Sturmian bounds for H₈⁷⁺ as a piece of the face-centred cubic lattice

Nuclei 1–8, each of charge 1, are fixed at (0,0,0), (0,0,2), (0,1,1), (0,2,2), (1,1,0), (1,1,2), (2,1,1) and (2,2,2), in units of 1/√2. An electron in ℝ³, at distances r₁, …, r₈ from them, has H = −½Δ − 1/r₁ − … − 1/r₈ in atomic units. We enclose its ground energy E.

Bounds are rounded outwards (lower ones down, upper ones up), and the ratios Mv/v up for E's lower bound and down for its upper one. Gaps and percentages of −E come from the printed bounds.

The point group C₂ makes the sites within {1,8}, {2,4}, {3,6} and {5,7} equivalent. The table gives the distances Rᵢⱼ, the potential of the other charges Zⱼ, and ⟨H⟩ (rounded up) in each nucleus's own 1s orbital. Distances, overlaps and matrices are shown rounded, but used unrounded.
site | to 1 | to 2 | to 3 | to 4 | to 5 | to 6 | to 7 | to 8 | Σ Zⱼ/Rᵢⱼ | 1s energy
1 | 0 | 1.41 | 1 | 2 | 1 | 1.73 | 1.73 | 2.45 | 4.77 | −4.49
2 | 1.41 | 0 | 1 | 1.41 | 1.73 | 1 | 1.73 | 2 | 5.07 | −4.69
3 | 1 | 1 | 0 | 1 | 1 | 1 | 1.41 | 1.73 | 6.28 | −5.28
5 | 1 | 1.73 | 1 | 1.73 | 0 | 1.41 | 1 | 1.73 | 5.44 | −4.87
Site 3 gives E ≤ −5.28, and merging all 8 units of charge gives E ≥ −32.

In the inner product of −½Δ + k²/2, k/rᵢ = Σₙ Pᵢₙ/n, where Pᵢₙ projects on the n² Sturmians of shell n about site i (hydrogen orbitals, all with exponent k). So H ≥ −k²/2 exactly when K = Σ ZᵢPᵢₙ/n is at most k (Birman–Schwinger). Past shell N, replacing 1/n by 1/(N+1) raises K and gives a lower bound on E, while replacing it by 0 gives an upper bound. As Σₙ Pᵢₙ = 1, either leaves a finite matrix.

For N = 1, K ≤ 4 + ½Σ ZᵢPᵢ₁, and that sum's nonzero eigenvalues are those of Mᵢⱼ = S(Rᵢⱼ)Zⱼ, with the overlap S(R) = (1+kR)e^(−kR). For a positive v, the top one lies between the least and greatest (Mv)ᵢ/vᵢ (Collatz–Wielandt). At k = 4.7, S(1) = 0.052, S(1.41) = 0.0099, S(1.73) = 0.0027, S(2) = 0.00086 and the rest are under 0.0005. Here are M, with its columns summed over equivalent sites, and a v:
M | 1,8 | 2,4 | 3,6 | 5,7 | v | Mv/v
1 | 1.000 | 0.011 | 0.055 | 0.055 | 1 | 1.120
2 | 0.011 | 1.010 | 0.104 | 0.005 | 1 | 1.130
3 | 0.055 | 0.104 | 1.052 | 0.062 | 1 | 1.272
5 | 0.055 | 0.005 | 0.062 | 1.052 | 1 | 1.174
So K ≤ 4 + 1.272/2 ≤ 4.7, and E ≥ −11.045.
For the upper bound, K ≥ Σ ZᵢPᵢ₁. At k = 2.35, S(1) = 0.319, S(1.41) = 0.156, S(1.73) = 0.087, S(2) = 0.052 and S(2.45) = 0.021. Here are M, with its columns summed over equivalent sites, and a v:
M | 1,8 | 2,4 | 3,6 | 5,7 | v | Mv/v
1 | 1.021 | 0.208 | 0.406 | 0.406 | 5 | 2.407
2 | 0.208 | 1.156 | 0.639 | 0.173 | 6 | 2.353
3 | 0.406 | 0.639 | 1.319 | 0.475 | 8 | 2.408
5 | 0.406 | 0.173 | 0.475 | 1.319 | 6 | 2.464
So K reaches 2.353 ≥ 2.35, and E ≤ −2.76125.

More shells, with k tuned, give these bounds in interval arithmetic. Only functions invariant under C₂ are needed, as the ground state is positive.
N | functions | tail 8/(N+1) | lower | upper | gap/(−E) | time
1 | 4 | 4 | −10.6 | −2.8 | 115% | 30 ms
2 | 20 | 8/3 | −7.32 | −4.71 | 39% | 30 ms
3 | 56 | 2 | −6.86 | −6.06 | 12% | 40 ms
4 | 120 | 8/5 | −6.79 | −6.61 | 2.7% | 50 ms
6 | 364 | 8/7 | −6.768 | −6.741 | 0.40% | 0.2 s
8 | 816 | 8/9 | −6.763 | −6.751 | 0.18% | 0.7 s
10 | 1540 | 8/11 | −6.7604 | −6.7541 | 0.093% | 4.2 s
From N = 6 to 10 the gap falls like N^−2.8. The upper bound passes site 3's −5.28 by N = 3. An uncertified Ritz calculation in 380 Gaussians gives −6.7580.

A cut only misprices the weight beyond it. Here, uncertified, are the N = 10 trial state's weights ⟨Pᵢₙ⟩ in percent, the Gaussians' ⟨1/rᵢ⟩ = −∂E/∂Zᵢ, and the same derivative of the N = 2 lower bound.
site | n=1 | 2 | 3 | 4 | 5 | n>5 | ⟨1/rᵢ⟩ | at N=2
1 | 5.0 | 19.5 | 35.5 | 27.8 | 8.9 | 3.3 | 0.807 | 1.10
2 | 9.5 | 29.9 | 39.8 | 17.6 | 1.8 | 1.4 | 0.963 | 1.21
3 | 31.0 | 42.8 | 21.4 | 3.4 | 0.7 | 0.7 | 1.37 | 1.62
5 | 12.3 | 31.5 | 36.3 | 16.2 | 2.3 | 1.4 | 1.01 | 1.26
So ⟨−½Δ⟩ ≈ −6.758 + 2×0.807 + 2×0.963 + 2×1.37 + 2×1.01 ≈ 1.5. Cutting only some sites from 8 shells to 2 drops the lower bound from −6.763 to −6.967 for {1,8} (3.0% of −E), −6.870 for {2,4} (1.6%), −6.867 for {5,7} (1.5%) and −6.791 for {3,6} (0.41%).

Taking one nucleus away, with the others fixed, releases its repulsion less the rise in E:
removed | N | new E | repulsion lost | net energy released
1 | 7 | [−6.020, −6.006] | [4.7700, 4.7701] | [4.015, 4.036]
2 | 7 | [−5.885, −5.870] | [5.0689, 5.0690] | [4.178, 4.200]
3 | 7 | [−5.575, −5.558] | [6.2844, 6.2845] | [5.082, 5.106]
5 | 7 | [−5.854, −5.839] | [5.4391, 5.4392] | [4.517, 4.540]
Losing nucleus 3 provably releases most among these.